Sturmian bounds for He₂H₃⁶⁺ as a pentagon

Nuclei 1–5, of charges 2, 1, 1, 2, 1, are fixed in order around a regular pentagon of side 1.5 about the origin of the xy plane, with 1 on the x axis. An electron in ℝ³, at distances r₁, …, r₅ from them, has H = −½Δ − 2/r₁ − 1/r₂ − 1/r₃ − 2/r₄ − 1/r₅ in atomic units. We enclose its ground energy E.

Bounds are rounded outwards (lower ones down, upper ones up), and the ratios Mv/v up for E's lower bound and down for its upper one. Gaps and percentages of −E come from the printed bounds.

The point group C₂v makes the sites within {1,4} and {2,3} equivalent. The table gives the distances Rᵢⱼ, the potential of the other charges Zⱼ, and ⟨H⟩ (rounded up) in each nucleus's own 1s orbital. Distances, overlaps and matrices are shown rounded, but used unrounded.
site | to 1 | to 2 | to 3 | to 4 | to 5 | Σ Zⱼ/Rᵢⱼ | 1s energy
1 | 0 | 1.5 | 2.43 | 2.43 | 1.5 | 2.57 | −4.55
2 | 1.5 | 0 | 1.5 | 2.43 | 2.43 | 3.24 | −3.45
5 | 1.5 | 2.43 | 2.43 | 1.5 | 0 | 3.49 | −3.63
Site 1 gives E ≤ −4.55, and merging all 7 units of charge gives E ≥ −24.5.

In the inner product of −½Δ + k²/2, k/rᵢ = Σₙ Pᵢₙ/n, where Pᵢₙ projects on the n² Sturmians of shell n about site i (hydrogen orbitals, all with exponent k). So H ≥ −k²/2 exactly when K = Σ ZᵢPᵢₙ/n is at most k (Birman–Schwinger). Past shell N, replacing 1/n by 1/(N+1) raises K and gives a lower bound on E, while replacing it by 0 gives an upper bound. As Σₙ Pᵢₙ = 1, either leaves a finite matrix.

For N = 1, K ≤ 3.5 + ½Σ ZᵢPᵢ₁, and that sum's nonzero eigenvalues are those of Mᵢⱼ = S(Rᵢⱼ)Zⱼ, with the overlap S(R) = (1+kR)e^(−kR). For a positive v, the top one lies between the least and greatest (Mv)ᵢ/vᵢ (Collatz–Wielandt). At k = 4.6, S(1.5) = 0.0080 and the rest are under 0.0005. With v = 1 the greatest ratio is 2.017. So K ≤ 3.5 + 2.017/2 ≤ 4.6, and E ≥ −10.58.
For the upper bound, K ≥ Σ ZᵢPᵢ₁. At k = 2.2, S(1.5) = 0.159 and S(2.43) = 0.030. Here are M, with its columns summed over equivalent sites, and a v:
M | 1,4 | 2,3 | 5 | v | Mv/v
1 | 2.061 | 0.189 | 0.159 | 6 | 2.203
2 | 0.378 | 1.159 | 0.030 | 2 | 2.338
5 | 0.634 | 0.061 | 1 | 3 | 2.309
So K reaches 2.203 ≥ 2.2, and E ≤ −2.42.

More shells, with k tuned, give these bounds in interval arithmetic. Only functions invariant under C₂v are needed, as the ground state is positive.
N | functions | tail 7/(N+1) | lower | upper | gap/(−E) | time
1 | 3 | 7/2 | −10.2 | −2.4 | 161% | 10 ms
2 | 11 | 7/3 | −6.77 | −3.20 | 74% | 9 ms
3 | 27 | 7/4 | −5.55 | −4.03 | 31% | 10 ms
4 | 53 | 7/5 | −5.13 | −4.50 | 13% | 20 ms
6 | 146 | 1 | −4.93 | −4.74 | 3.9% | 30 ms
8 | 310 | 7/9 | −4.887 | −4.803 | 1.7% | 70 ms
12 | 931 | 7/13 | −4.864 | −4.834 | 0.62% | 0.9 s
15 | 1732 | 7/16 | −4.859 | −4.842 | 0.35% | 3.7 s
From N = 8 to 15 the gap falls like N^−2.5. The upper bound passes site 1's −4.55 by N = 6. An uncertified Ritz calculation in 269 Gaussians gives −4.852.

A cut only misprices the weight beyond it. Here, uncertified, are the N = 15 trial state's weights ⟨Pᵢₙ⟩ in percent, the Gaussians' ⟨1/rᵢ⟩ = −∂E/∂Zᵢ, and the same derivative of the N = 2 lower bound.
site | n=1 | 2 | 3 | 4 | 5 | n>5 | ⟨1/rᵢ⟩ | at N=2
1 | 33.6 | 15.6 | 13.2 | 13.6 | 10.5 | 13.5 | 1.09 | 2.38
2 | 3.6 | 13.0 | 26.4 | 25.0 | 13.3 | 18.7 | 0.616 | 1.21
5 | 9.4 | 23.8 | 31.7 | 20.4 | 6.1 | 8.6 | 0.800 | 1.22
So ⟨−½Δ⟩ ≈ −4.852 + 4×1.09 + 2×0.616 + 0.800 ≈ 1.5. Cutting only some sites from 8 shells to 2 drops the lower bound from −4.887 to −5.515 for {1,4} (13% of −E), −5.346 for {2,3} (9.5%) and −5.009 for {5} (2.5%).

Changing the charge of {1,4}, at N = 8:
charge | E
0.5 | [−2.3296, −2.3218]
1 | [−3.040, −3.029]
1.5 | [−3.873, −3.846]
2 | [−4.887, −4.803]
2.5 | [−6.18, −5.94]
3 | [−7.80, −7.28]
E is concave in it, with slope −2⟨1/r₁⟩. So the chords from 2 to 1.5 and 2.5 prove 0.93 ≤ ⟨1/r₁⟩ ≤ 1.38.